Delsarte–Yudin bounds for 101 pure states on ℂP⁶ with the Riesz repulsion 1/r^(3/2)

N = 101 pure states of a system with 7 levels act as classical particles. Unit vectors x and y have the distance r = √(1 − |⟨x,y⟩|²). The energy E sums 1/r^(3/2) over all 5050 pairs, and E₀ is its minimum.

Bounds are rounded outwards (lower ones down, upper ones up). Gaps come from the printed bounds, and shares of the gap are rounded so that they add up.

With t = |⟨x,y⟩|², a pair has f(t) = 1/(1 − t)^(3/4). The zonal polynomials of ℂP⁶ are P₁ = (7t − 1)/6, P₂ = (36t² − 16t + 1)/21, P₃ = (165t³ − 135t² + 27t − 1)/56, P₄ = (715t⁴ − 880t³ + 330t² − 40t + 1)/126, … By the addition theorem, each structure factor S_k = 1 + (2/101) Σ_pairs P_k(t) is a sum of squares. For h = Σ c_k P_k,
E = 5100.5 c₀ − 50.5 h(1) + Σ_pairs (f − h) + 50.5 Σ_(k≥1) c_k S_k,
so E₀ ≥ 5100.5 c₀ − 50.5 h(1) if h ≤ f and c₁, c₂, … ≥ 0.

Where should h touch f? The uniform moments are ⟨t^j⟩ = 1/7, 1/28, 1/84, … If S₁ to S_m vanished, a particle's 100 partners would have Σ t^j = 101⟨t^j⟩ − 1 = 94/7, 73/28, 17/84, … up to j = m. Rule m, the Gauss or Radau quadrature for these sums, puts w partners at each root t of a polynomial. As f's derivatives are nonnegative, its Hermite interpolant there is an h ≤ f. Each has c_k ≥ 0, and proves E₀ ≥ 50.5 Σ w f. The last column is the rule's own 1 + Σ w P_(m+1)(t), which no real configuration can make negative. All entries are calculated from the unrounded t and w.
m | polynomial | t (w) | f(t) | lower bound | S_(m+1)
1 | 350t − 47 | 0.134 (100) | 1.114 | 5626.7 | −1.4
2 | t(376t − 73) | 0 (30.83), 0.194 (69.17) | 1.000, 1.176 | 5663.81 | 0.90
At m = 3, 1872t² + 344t − 95 has a root outside (0, 1). Rule 2 has S₄ = 1.4, S₅ = 0.73, S₆ = 1.1, S₇ = 0.97, S₈ = 1.0, and nothing negative up to k = 14, so by duality those degrees add nothing.

For an explicit h of degree 2, round the nodes to 0, 0.2, 0.2 (doubled where h is tangent). Calculated unrounded and shown to 6 decimals, f's divided differences are
order 0: 1, 1.182177, 1.182177
order 1: 0.910885, 1.108291
order 2: 0.987029
h = 1 + 0.910885t + 0.987029t(t − 0.2)
= 1 + 0.713479t + 0.987029t²
= 1.137177 + 0.987565 P₁ + 0.575767 P₂.
Here f − h = t(t − 0.2)² f⁽³⁾(ξ)/6 ≥ 0, h(1) = 2.700509 and E₀ ≥ 5663.7.

The best of 117 numerical descents has, numerically, 101 inequivalent sites, with t from 5×10⁻⁵ to 0.306. Its verified energy gives 5663.81 ≤ E₀ ≤ 5666.54. Random positions average 5771.4, so the correlation energy (the amount that the upper bound saves) is 104.9. Relative to the correlation energy, the gap is 38% at degree 1 and 2.6% at 2.

Of the remaining gap of 2.73, Σ (f − h) supplies 96.4% (all shares are uncertified, and from unrounded values). Here the trial's pairs are assigned to the relaxed optimum's nearest shell in t:
r | partners, relaxed | partners, trial | share of gap
0.898 | 69.2 | 61.6 | 53.2%
1.000 | 30.8 | 38.4 | 43.2%
The S_k supply 3.6%. Forbidding P_k at degree 2 adds the last column to the relative gap. A 0 means zero within the solvers' tolerance.
k | c_k | relaxed S_k | trial S_k | share of gap | loss
1 | 0.985 | 0 | 2.0×10⁻⁵ | under 0.1% | 585%
2 | 0.568 | 0 | 0.0033 | 3.6% | 35%

No slack term can exceed the gap, so a ground state has every r ≥ 0.33 (by interval bounds on the last f − h; the trial's least is 0.833) and S₁ ≤ 2.73/(50.5c₁) ≤ 0.055.